An exciton in a polarizable monolayer in a magnetic field

The Rytova–Keldysh attraction with screening length r₀ = 25 is v = ∫₀^∞ e^(−t) dt/√(r² + 625t²). In excitonic units the relative motion in the continuum plane has H = −½∇² + V, with V = −v + 0.125r² for equal masses and zero pseudomomentum in a field B = 1. Enclose E, the lowest level with angular momentum m = 0.

Bounds are rounded outwards (lower ones down, upper ones up), and coefficients so as to lower each tangent and raise the parabola. Gaps and percentages come from the printed numbers.

Near 0, v ≈ 0.04 ln(28.07/r) + 0.0016r, and far out v ≈ 1/r − 625/r³. Since V ≥ −1/r, the Coulomb level with no nodes, n = 1/2, gives E ≥ −1²/(2·0.5²) = −2. V is convex in 1/r, so it lies above its tangent at r = 0.95, 0.2401 − 0.2511/r. Hence E ≥ 0.2401 − 0.2511²/(2·0.5²) ≥ 0.1139. V is concave in r², so it lies below the parabola −0.141 + 0.1347r² that touches at r = 1.4. Its frequency is ω = √0.2694, so E ≤ −0.141 + ω ≤ 0.3781.

The positive function ψ = (r + 36)^(684) exp(−19.016r) has
  Hψ/ψ = V − 180.804128 + 0.008/r + 13016.444/(r + 36) − 233586/(r + 36)².
Interval arithmetic shows that this exceeds 0.35 everywhere, so by Barta's theorem E does too.
Some values, each from the unrounded v:
r | r·v | V | tangent | parabola | Hψ/ψ
0.04 | 0.0105 | −0.262 | −6.04 | −0.141 | 0.464
0.1 | 0.0226 | −0.224 | −2.27 | −0.140 | 0.379
0.3 | 0.0546 | −0.171 | −0.597 | −0.129 | 0.362
0.6 | 0.0929 | −0.110 | −0.178 | −0.0925 | 0.365
0.9 | 0.125 | −0.0377 | −0.0389 | −0.0319 | 0.365
1 | 0.135 | −0.00992 | −0.0110 | −0.00630 | 0.364
2 | 0.217 | 0.391 | 0.115 | 0.398 | 0.366
3 | 0.281 | 1.03 | 0.156 | 1.07 | 0.411
6 | 0.419 | 4.43 | 0.198 | 4.71 | 1.12

Temple's E ≥ ⟨H⟩ − variance/(ρ − ⟨H⟩) needs a floor ρ under all but one level of m = 0. The tangent at r = 1.7, with n = 3/2, gives 1.006 − 1.293²/(2·1.5²) ≥ 0.634. Counting nodes in a staircase below V gives ρ = 1.36. The trial φ = (1 + 1.2r)exp(−1.2r) has Hφ = (1.44 − 0.864r)exp(−1.2r) + Vφ, so ⟨H⟩ ≈ 0.24000 − 0.13344 + 0.28935 = 0.39591, the first term being kinetic, with variance 0.0674. Subtracting 0.0674/0.964 gives E ≥ 0.325.

Lehmann's and Ritz's bounds from (1 + αr)exp(−αr), with a geometric sequence of α chosen afresh in each row. The moments (uncertified) are Ritz's, and the variance is that of the mixture with the highest Temple bound. Gaps are relative to the last ⟨v⟩.
functions | first α | ratio | ⟨r⟩ | ⟨v⟩ | variance | lower | upper | gap/⟨v⟩ | seconds, given the α
1 | 1.2 | – | 1.30 | 0.133 | 0.067 | 0.325 | 0.396 | 0.53 | 0.04
2 | 1.7 | 1.2 | 1.21 | 0.134 | 0.021 | 0.355 | 0.372 | 0.13 | 0.03
3 | 2 | 1.2 | 1.21 | 0.134 | 0.011 | 0.3624 | 0.3683 | 0.044 | 0.03
5 | 1 | 1.2 | 1.23 | 0.134 | 0.0023 | 0.36591 | 0.36685 | 0.0070 | 0.05
8 | 1 | 1.2 | 1.23 | 0.134 | 4.9e-5 | 0.366579 | 0.366607 | 2.1e-4 | 0.2
12 | 0.9 | 1.2 | 1.23 | 0.134 | 2.2e-6 | 0.3666006 | 0.3666025 | 1.4e-5 | 0.1
17 | 0.7 | 1.2 | 1.23 | 0.134 | 1.1e-7 | 0.36660216 | 0.36660228 | 9.0e-7 | 0.1

So 0.36660216 ≤ E ≤ 0.36660228. Half of the variance comes from r < 3.3 with one function, and from r < 2.6 with 17. Relative to ⟨v⟩, the earlier lower bounds fall short of the best upper one by 1770% (Coulomb), 189% (tangent) and 12% (Barta).

Some low levels:
m, level | tangent | parabola | lower | upper
0, 1 | 0.1139 | 0.3781 | 0.36660 | 0.36661
1, 1 | 0.634 | 0.8915 | 0.88594 | 0.88596
0, 2 | 0.634 | 1.3993 | 1.38556 | 1.38568
2, 1 | 1.143 | 1.3993 | 1.39534 | 1.39538
1, 2 | 1.143 | 1.905 | 1.89493 | 1.89514
0, 3 | 1.143 | 2.409 | 2.3935 | 2.3951
So 2p lies at least 0.499 below 2s.